Frustrating spins 1/2 and 1 on a polyhedron of 4 triangles and 4 pentagons

Sites 1, 2, 3, 5, 6, 7, 9, 10 have spin s = 1/2; sites 4, 8 have spin s = 1. H = Σ J Sᵢ·Sⱼ over 16 bonds:
J = 2 on 1–2, 1–7, 2–3, 3–9, 5–6, 5–10, 6–7, 9–10
J = 1 on 1–8, 3–4, 4–6, 8–10
J = x on 2–4, 4–5, 7–8, 8–9
As x rises from 0, bound the first point x* at which the ground state's total spin changes.

Bounds are rounded outwards (lower ones down, upper ones up), and the intercepts and slopes of the states' lines are rounded up. Percentages come from the printed bounds.

Write H = A + xB. For x ≤ 0, Lieb–Mattis applies to the sublattices {1,3,6,10} and {2,4,5,7,8,9}, of spins 4×1/2 = 2 and 4×1/2 + 2×1 = 4, so S = 2. Let E be the lowest energy with S = 2, and F that of the other 6 sectors. Certified diagonalization (<0.1 s) gives, at x = 0:
S | multiplets | energy ≥ | slope ⟨B⟩ ≤
0 | 62 | −7.652 | −0.107
1 | 145 | −8.257 | 0.771
2 | 145 | −8.875 | 1.696
3 | 91 | −6.526 | 1.551
4 | 37 | −3.015 | 1.668
5 | 9 | 1.267 | 1.867
The one sector left out has energy ≥ 5.999.

Split B into solvable pieces, with S(…) summing spins:
  S₄·S(2,5) ≥ −1×(1 + 1) = −2; likewise S₈·S(7,9)
So B ≥ −2×2 = −4. By Weyl, F ≥ −8.257 − 4x while E's state at x = 0 gives E ≤ −8.874 + 1.696x, so x* ≥ 0.617/5.696 ≥ 0.108.

E and F are concave, so they lie above their chords and below their states' lines ⟨A⟩ + x⟨B⟩. The spin holds while one of E's lines is under F's chords, and has changed once one of F's lines is under E's chords. A coarse scan first finds the spin changed at x = 1, so start there.
x = 1: E ≥ −7.513 with line −7.257 − 0.254x, and F ≥ −8.681 (S = 0) with line −6.969 − 1.711x.
  −8.874 + 1.696x minus F's chord is −0.617 at 0 and 1.503 at 1, so x* ≥ 1×0.617/2.12 ≥ 0.29.
  −6.969 − 1.711x minus E's chord is 1.906 at 0 and −1.167 at 1, so x* ≤ 1×1.906/3.073 ≤ 0.63.
x = 0.5: E ≥ −8.061 with line −8.826 + 1.533x, and F ≥ −8.035 (S = 1) with line −8.086 + 0.104x.
  [0, 0.5] is safe: at worst, at 0.5, −8.059 < −8.035.
  −8.826 + 1.533x minus F's chord is −0.0245 at 0.5 and 1.388 at 1, so x* ≥ 0.5 + 0.5×0.0245/1.4125 ≥ 0.508.
  −8.086 + 0.104x minus E's chord is 0.027 at 0.5 and −0.469 at 1, so x* ≤ 0.5 + 0.5×0.027/0.496 ≤ 0.528.
x = 0.54: E ≥ −7.9997 with line −8.814 + 1.5082x, and F ≥ −8.0314 (S = 1) with line −8.0551 + 0.0441x.
  −8.814 + 1.5082x minus F's chord is −0.0249 at 0.5 and 0.031828 at 0.54, so x* ≥ 0.5 + 0.04×0.0249/0.056728 ≥ 0.5175.
  −8.0551 + 0.0441x minus E's chord is 0.02795 at 0.5 and −0.031586 at 0.54, so x* ≤ 0.5 + 0.04×0.02795/0.059536 ≤ 0.5188.

So 0.5175 ≤ x* ≤ 0.5188. The width is 0.25% of the lower end, and Weyl's bound reached 21% of that end. To first order in x, S = 1 would cross at (−8.257 + 8.875)/(1.696 − 0.771) ≈ 0.668. Classical spins start to cant near 0.500. Further diagonalization finds a ground state with S = 1 at x = 0.52; S = 0 at x = 1, 1.5, 2, 3, 5 and 10.